Quantum bond vibrations in a C₁₆H₁₀⁻ skeleton with two five-membered rings, one six-membered ring and one eight-membered ring

In a Su–Schrieffer–Heeger model without Coulomb terms, 17 π electrons in all, each of spin ½, move on 16 carbon atoms, bonded along 1–2–3–4–5–6–7–8–9–10–11–1, 3–7, 6–16–15–14–8, 9–12–13–14. The one-electron matrix h has −t on each of the 19 bonds, and each t is the coordinate of its own untruncated oscillator, with the potential (t − 1)²/κ and the quantum ω. In units of an unstrained bond's hopping, κ = 0.6 and ω = 0.2. Enclose the ground energy E, counted from the free oscillators' zero-point energy.

Bounds are rounded outwards (lower ones down, upper ones up), and both terms of a bond's energy are rounded so as to lower it. The tables' gaps come from the printed numbers.

At t = 1, det(x + h) = x(x − 1)(x + 1)(x + 2)(x⁵ − 7x³ + 2x² + 10x − 5)(x⁷ − 2x⁶ − 7x⁵ + 12x⁴ + 14x³ − 19x² − 6x + 4). The occupied Hückel levels are −2.540, −2.060, −1.813, −1.324, −1.251, −1.000, −0.551, −0.375, 0, the last singly, which give −21.828. A Lewis structure that doubles 1–11, 2–3, 4–5, 6–16, 7–8, 9–10, 12–13, at t = 1.6, gives E ≤ −7·2.6 = −18.2.

At any geometry the electrons' energy is at least −tr|X| + μ, with X = h − μ, and tr|X| ≤ tr(A + XA⁻¹X)/2 for every matrix A > 0. That is quadratic in the t's, so H lies above a set of softened harmonic oscillators. For μ = 0 and a diagonal A, each atom adds −A/2. A bond gains −ct², with c the mean of 1/A on its two atoms, and its ground energy is −c/(1 − κc) + (ω/2)(√(1 − κc) − 1).
A = 2.2, as in McClelland's bound, gives E ≥ −16·1.1 − 19(0.625 + 0.0148) = −29.7562. Better, take A = 2 on the ten atoms with two bonds and 2.4 on the six atoms with three bonds:
six bonds of type 2–2: c = 1/2, 1 − κc = 7/10, energy −0.7143 − 0.0164
eight bonds of type 2–3: c = 11/24, 1 − κc = 29/40, energy −0.6322 − 0.0149
five bonds of type 3–3: c = 5/12, 1 − κc = 3/4, energy −0.5556 − 0.0134
So E ≥ −(10·2 + 6·2.4)/2 − 6·0.7307 − 8·0.6471 − 5·0.569 = −29.606.

From above, relaxing the bonds to t = 1 + κp, with p the bond order, moves the levels to −3.37, −2.75, −2.48, −1.82, −1.67, −1.39, −0.78, −0.52, 0.01, at an elastic cost of 3.863. From the unrounded levels, that determinant gives E ≤ −25.681, and mixing in states with one phonon and one electron–hole pair gives E ≤ −25.796 (20 ms). The tables give upper minus lower bound relative to the upper bound's gain over Hückel, here 3.968. The choice A = |X|, with μ at the Fermi level, makes the inequality exact at one geometry, but here μ lies on the half-filled level, so |X| is singular. The first two rows are worked above, and the last bound is a separate certificate with a full matrix A.
A | E ≥ | gap
a number | −29.7562 | 100%
by number of bonds | −29.606 | 96%
optimized (10 ms) | −26.388 | 15%

The optimized A leaves frequencies of 0.51 to 0.87 times ω. Against the determinant it loses 0.707, 26% of that in the potential's minimum and 74% in zero-point energy, while the phonon admixture gains 0.115. Uncertified:
bonds | relaxed t | mean t in the lower bound
1–2, 10–11 | 1.40 | 1.41
1–11 | 1.35 | 1.33
2–3, 9–10 | 1.34 | 1.31
3–4, 9–12 | 1.33 | 1.32
3–7, 8–9 | 1.25 | 1.26
4–5, 12–13 | 1.44 | 1.43
5–6, 13–14 | 1.30 | 1.30
6–7, 8–14 | 1.34 | 1.33
6–16, 14–15 | 1.31 | 1.31
7–8 | 1.32 | 1.31
15–16 | 1.46 | 1.45

one change | range of relaxed t | E ≥, optimized A | E ≤ | gap
ω = 0.03 | as above | −25.889 | −25.700 | 4.9%
ω = 0.3 | as above | −26.637 | −25.844 | 20%
ω = 0.5 | as above | −27.097 | −25.929 | 28%
ω = 1 | as above | −28.127 | −26.094 | 48%
κ = 0.1 | 1.04 to 1.07 | −22.661 | −22.493 | 25%
κ = 0.2 | 1.09 to 1.15 | −23.425 | −23.157 | 20%
κ = 0.3 | 1.13 to 1.23 | −24.176 | −23.818 | 18%
κ = 1.2 | 1.48 to 1.94 | −30.742 | −29.736 | 13%
κ = 1.5 | 1.60 to 2.19 | −32.916 | −31.704 | 12%